Temple and Lehmann bounds for a sum of two powers in the s wave

In the continuum in three dimensions, H = −∇² + V(r) (ħ = 1, mass ½), with V(r) = r − 15/√r. Bound the lowest level E with ℓ = 0, using N-term polynomials in r times r e^(−2.5r) or in r² times r e^(−2r²) as reduced radial functions. Errors are relative to the kinetic energy.

Bounds are rounded outwards (lower ones down, upper ones up), and Temple's parameter ρ is rounded down. Errors and the gap come from the printed numbers.

Temple's bound, E ≥ ⟨H⟩ − σ²/(ρ − ⟨H⟩) with σ² = ⟨H²⟩ − ⟨H⟩², follows from (H − E)(H − ρ) ≥ 0. It needs a ρ above ⟨H⟩ and no higher than the rest of this sector's spectrum. Interval arithmetic shows V ≥ −5.694 − 8.31/r. That Coulomb potential, a constant plus −b/r with b = 8.31, adds −b²/(2n + 2)² to that constant for n nodes. It therefore has its second level at −5.694 − (8.31/4)² ≈ −10.010, so take ρ = −10.1. For reference, node counting gives −15.6051776 < E < −15.6051775, with a kinetic energy near 5.79. The tables give the N-term Ritz upper bound, that state's variance and Temple bound, and Lehmann's lower bound. Brackets give errors from the middle of the node count's interval.

For u = r e^(−2.5r), Hu/u = 5/r − 15/√r − 6.25 + r. ⟨1/r⟩ = 5/2 = 2.5, ⟨1/√r⟩ = 3√5 √π/8 ≈ 1.486248 and ⟨r⟩ = 3/5 = 0.6, so ⟨H⟩ ≈ −15.4437. The square is 25/r² − 150/r^(3/2) + 162.5/r + 187.5/√r + 49.0625 − 30√r − 12.5r + r², so ⟨H²⟩ ≈ 312.50 − 743.12 + 406.25 + 278.67 + 49.06 − 22.29 − 7.50 + 0.48 ≈ 274.05 and σ² ≈ 35.54. Temple subtracts 35.54/5.344 ≈ 6.650.
With u normalized and ru added, the matrices of 1, H and H² are S ≈ [[1, 0.6], [0.6, 0.48]], H ≈ [[−15.4437, −9.41686], [−9.41686, −6.3228]] and G ≈ [[274.046, 125.367], [125.367, 105.254]]. From the unrounded entries, Ritz's equation is λ² + 20.2963λ + 74.7527 ≈ 0. Lehmann's bound, the best Temple bound in the span, is the root below ρ of det(G − ρH − λ(H − ρS)), here λ² − 56.7319λ − 1172.42 ≈ 0.
N | Ritz | its σ² | its Temple bound | Lehmann
1 | −15.44 (2.9%) | 35.54 | −22.10 (112%) | −22.10 (112%)
2 | −15.46 (2.5%) | 26.0 | −20.32 (81%) | −16.10 (8.5%)
3 | −15.582 (0.40%) | 6.36 | −16.75 (20%) | −15.84 (4.1%)
4 | −15.6030 (0.038%) | 1.72 | −15.92 (5.4%) | −15.701 (1.7%)
6 | −15.60497 (0.0036%) | 0.644 | −15.73 (2.2%) | −15.649 (0.76%)
8 | −15.605091 (0.0015%) | 0.408 | −15.680 (1.3%) | −15.632 (0.46%)
At N = 8 (0.2 s), the Ritz state's innermost 1% of probability carries 99% of σ², and its outermost 1% carries under 1%. The node count's ρ = −8.13 would take Lehmann's bound to −15.6107 (0.095%).

For u = r e^(−2r²), Hu/u = −15/√r + 12 + r − 16r². ⟨1/√r⟩ ≈ 1.446409, ⟨r⟩ = 1/√π ≈ 0.5641896 and ⟨r²⟩ = 3/8 = 0.375, so ⟨H⟩ ≈ −15.1319. The square is 225/r − 360/√r + 144 − 30√r + 24r + 480r^(3/2) − 383r² − 32r³ + 256r⁴, so ⟨H²⟩ ≈ 507.7706 − 520.7073 + 144.0000 − 21.9992 + 13.5406 + 216.9614 − 143.6250 − 9.0270 + 60.0000 ≈ 246.914 and σ² ≈ 17.94. Temple subtracts 17.94/5.032 ≈ 3.565.
Adding r²u gives S ≈ [[1, 0.375], [0.375, 0.234375]], H ≈ [[−15.1319, −5.74795], [−5.74795, −2.57095]] and G ≈ [[246.914, 92.1967], [92.1967, 39.7618]]. From the unrounded entries, Ritz's equation is λ² + 19.2698λ + 62.5559 ≈ 0. Lehmann's is λ² + 16.0685λ − 46.9017 ≈ 0.
N | Ritz | its σ² | its Temple bound | Lehmann
1 | −15.13 (8.2%) | 17.94 | −18.70 (53%) | −18.70 (53%)
2 | −15.13 (8.2%) | 17.63 | −18.64 (52%) | −18.60 (52%)
3 | −15.48 (2.2%) | 10.9 | −17.51 (33%) | −17.17 (27%)
4 | −15.49 (2.0%) | 10.54 | −17.45 (32%) | −17.16 (27%)
6 | −15.556 (0.85%) | 7.76 | −16.98 (24%) | −16.73 (19%)
8 | −15.577 (0.49%) | 6.18 | −16.71 (19%) | −16.52 (16%)
At N = 8 (0.1 s), the Ritz state's innermost 1% of probability carries 68% of σ², and its outermost 1% carries 2%.

With ρ = −10.1, the tables give at best −15.632 ≤ E ≤ −15.605091, a gap of 0.46%.